Is the CCSD density matrix that of any state? H₂SiAsH with its H1–Si–As–H3 dihedral at 100°, (6e, 6o)

The model geometry is planar Cs, with these bond lengths in Å: Si–As 2.17; Si–H1 1.49; Si–H2 1.49; As–H3 1.53. Angles: H1–Si–As 122°, H2–Si–As 127°, H3–As–Si 89°. Dihedral: H1–Si–As–H3 180°. From there the two halves turn rigidly about Si–As, until the dihedral H1–Si–As–H3 is 100°. H is the Coulomb Hamiltonian of 6 electrons in the 6 natural orbitals of a singlet CASSCF/cc-pVDZ solution, with 22 inner orbitals kept full. This finite model is defined by its integrals in double precision, and its lower bounds say nothing about the continuum.

Orbitals (main atomic weights):
1: σ(Si–As, As–H3); As 4p 65%, H3 1s 17%
2: σ(Si–As, As–H3); As 4p 44%, H3 1s 29%
3: π(Si–As); As 4p 63%, Si 3p 24%
4: mixed; Si 3p 58%, As 4p 23%
5: σ*(Si–As); As 4p 47%, Si 3s 17%, Si 3p 16%
6: σ*(As–H3); As 4p 38%, H3 1s 32%

The determinant Φ with occupations |222000⟩ lies at −2524.7557 hartree. E is H's lowest singlet eigenvalue, in millihartree (mEh) from there, and −E will be called the correlation energy. Which positivity conditions do the CCSD moments break, and does that take the CCSD energy below E?

Energy bounds are rounded outwards (lower ones down, upper ones up), and the Hartree–Fock, MP2, CCSD and CCSD(T) energies towards E. The bounds' gaps, and the percentages that follow, come from the printed numbers.

⟨H⟩ is linear in the one- and two-electron density matrices (the moments), so its minimum under conditions that every state obeys is a lower bound, here certified in interval arithmetic. The minimizing moments are called the optimum. With annihilators a, occupations n = a†a and their total N, ⟨B†B⟩ ≥ 0 for any linear combination B of monomials aa (D), a†a† (Q) or a†a (G). For aaa (T1) or a†aa (T2), the three-electron terms cancel in ⟨B†B + BB†⟩ ≥ 0. The moments are spin-invariant, and obey the sum rules ⟨X(N − 6)⟩ = ⟨XS_z⟩ = 0 for X = 1 or a†a.

Full CI (175 singlet functions) gives a state Ψ with the leading weights |222000⟩ 0.927, |220200⟩ 0.031, |211110⟩ 0.0060, |121110⟩ 0.0053, |112011⟩ 0.0028, |202020⟩ 0.0028. Ψ proves E ≤ −56.989 and is numerically exact, so a lower bound's gap to that is its own slack. MP2, CCSD (iterated from the CISD amplitudes) and CCSD(T) are floating-point values for the same H, on the restricted Hartree–Fock solution that Φ relaxes to. Its HOMO–LUMO gap is 0.38 hartree. In mEh from Φ, it lies at −1.280, MP2 at −39.509, CCSD at −56.118 and CCSD(T) at −56.643.

The CCSD moments are symmetrized matrix elements between its left (Λ) and right states. They obey the sum rules and give its energy, but since the two states differ, squares need not be positive. Like the optima, they are uncertified. In this selection, n with no arrow counts both spins, and S is an orbital's spin.
rounded mean of | Ψ | CCSD | DQG+T1+T2 | DQG
n₁ | 1.970 | 1.971 | 1.970 | 1.964
n₂ | 1.965 | 1.966 | 1.965 | 1.960
n₃ | 1.915 | 1.921 | 1.914 | 1.908
n₄ | 0.093 | 0.086 | 0.093 | 0.099
n₅ | 0.032 | 0.030 | 0.032 | 0.038
n₆ | 0.026 | 0.026 | 0.026 | 0.031
a†₄↑a†₄↓a₃↓a₃↑ | −0.172 | −0.166 | −0.172 | −0.174
a†₅↑a†₅↓a₂↓a₂↑ | −0.055 | −0.054 | −0.055 | −0.076
a†₆↑a†₆↓a₁↓a₁↑ | −0.049 | −0.049 | −0.049 | −0.072
S₃·S₄ | −0.008 | −0.008 | −0.008 | −0.007
S₁·S₂ | −0.007 | −0.007 | −0.007 | −0.005

An eigenvalue is the least value of a condition's mean square over B with coefficients of norm 1. For the CCSD moments:
condition | eigenvalue | its operator B
D | −0.00013 | 0.79 a₅↓a₅↑ + 0.45 a₆↓a₆↑ − 0.35 a₄↓a₄↑ + 0.10 a₅↓a₄↑ − 0.10 a₅↑a₄↓ + …
Q | −0.00013 | 0.41 a†₁↑a†₁↓ − 0.39 a†₂↑a†₃↓ + 0.39 a†₂↓a†₃↑ + 0.32 a†₁↑a†₂↓ − 0.32 a†₁↑a†₃↓ + …
G | −0.00012 | 0.42 a†₃↑a₅↑ − 0.42 a†₃↓a₅↓ − 0.30 a†₁↑a₅↑ + 0.30 a†₁↓a₅↓ + 0.25 a†₃↑a₆↑ + …
T1 | above −10⁻⁵ | –
T2 | −0.00032 | 0.40 n₄↓a₄↑ + 0.36 n₆↓a₄↑ + 0.31 n₅↓a₄↑ + 0.24 n₅↑a₄↑ + 0.24 n₆↑a₄↑ + …

CCSD violates D, for example on orbitals 1, 2 [σ(Si–As, As–H3)], 3 [π(Si–As)], 4 [mixed] and 6 [σ*(As–H3)]. Take B₁ = a₂↑a₁↑, B₂ = a₃↑a₁↑ and B₃ = a₆↑a₄↑.
rounded mean of | Ψ | CCSD
B₁†B₁ = n₁↑n₂↑ | 0.967955 | 0.968778
B₂†B₂ = n₁↑n₃↑ | 0.943848 | 0.946681
B₃†B₃ = n₄↑n₆↑ | 0.000945 | 0.000280
B₁†B₂ = n₁↑a†₂↑a₃↑ | −0.000100 | −0.000095
B₁†B₃ = a†₁↑a†₂↑a₆↑a₄↑ | −0.005500 | −0.005531
B₂†B₃ = a†₁↑a†₃↑a₆↑a₄↑ | −0.015843 | −0.015712
For B = B₁ + 3B₂ + 160B₃, the last column gives ⟨B†B⟩ = 0.968778 + 9×0.946681 + 25600×0.000280 − 6×0.000095 − 320×0.005531 − 960×0.015712 = −0.197103, against 16.684707 in Ψ.

CCSD violates Q, for example on orbitals 2 [σ(Si–As, As–H3)], 3 [π(Si–As)], 4 [mixed], 5 [σ*(Si–As)] and 6 [σ*(As–H3)]. Take B₁ = a†₅↑a†₆↑, B₂ = a†₄↑a†₅↑ and B₃ = a†₂↑a†₃↑.
rounded mean of | Ψ | CCSD
B₁†B₁ = (1−n₅↑)(1−n₆↑) = 1 − n₅↑ − n₆↑ + n₅↑n₆↑ | 0.971495 | 0.972161
B₂†B₂ = (1−n₄↑)(1−n₅↑) = 1 − n₄↑ − n₅↑ + n₄↑n₅↑ | 0.940415 | 0.943312
B₃†B₃ = (1−n₂↑)(1−n₃↑) = 1 − n₂↑ − n₃↑ + n₂↑n₃↑ | 0.001946 | 0.001096
B₁†B₂ = (1 − n₅↑)a†₄↑a₆↑ | 0.000560 | 0.000490
B₁†B₃ = a₆↑a₅↑a†₂↑a†₃↑ = a†₂↑a†₃↑a₆↑a₅↑ | −0.009940 | −0.009831
B₂†B₃ = a₅↑a₄↑a†₂↑a†₃↑ = a†₂↑a†₃↑a₅↑a₄↑ | −0.031839 | −0.031022
For B = B₁ + 3B₂ + 85B₃, the last column gives ⟨B†B⟩ = 0.972161 + 9×0.943312 + 7225×0.001096 + 6×0.000490 − 170×0.009831 − 510×0.031022 = −0.108981, against 5.570750 in Ψ.

The lower bounds L are:
conditions | L | gap over −E | seconds
DQ | −177.091 | 211% | 0.1
DQG | −62.327 | 9.4% | 0.2
DQG+T1 | −58.173 | 2.1% | 0.4
DQG+T1+T2 | −57.142 | 0.27% | 2.3
Each comes with an identity ⟨H⟩ − L = a sum of squares, which holds for any moments that obey the sum rules. Split by condition, the certificates found give, in mEh:
certificate | moments | D | Q | G | T1 | T2 | rounding | ⟨H⟩ − L
DQ | Ψ | 67.032 | 53.069 | – | – | – | 0.001 | 120.102
DQ | CCSD | 68.011 | 52.962 | – | – | – | 0.000 | 120.973
DQG | Ψ | 0.718 | 0.680 | 3.939 | – | – | 0.001 | 5.338
DQG | CCSD | 0.796 | 0.734 | 4.679 | – | – | 0.000 | 6.209
DQG+T1 | Ψ | 0.073 | 0.019 | 0.610 | 0.480 | – | 0.002 | 1.184
DQG+T1 | CCSD | 0.049 | 0.067 | 1.352 | 0.586 | – | 0.001 | 2.055
DQG+T1+T2 | Ψ | 0.001 | 0.002 | 0.057 | 0.007 | 0.086 | 0.000 | 0.153
DQG+T1+T2 | CCSD | 0.003 | 0.024 | 0.205 | 0.025 | 0.767 | 0.000 | 1.024

CCSD is at least 0.871 mEh above E (about 1.5% of −E), although no state has its moments. CCSD(T) is at least 0.346 mEh above E (about 0.61% of −E). MP2 is at least 17.480 mEh above E (about 31% of −E).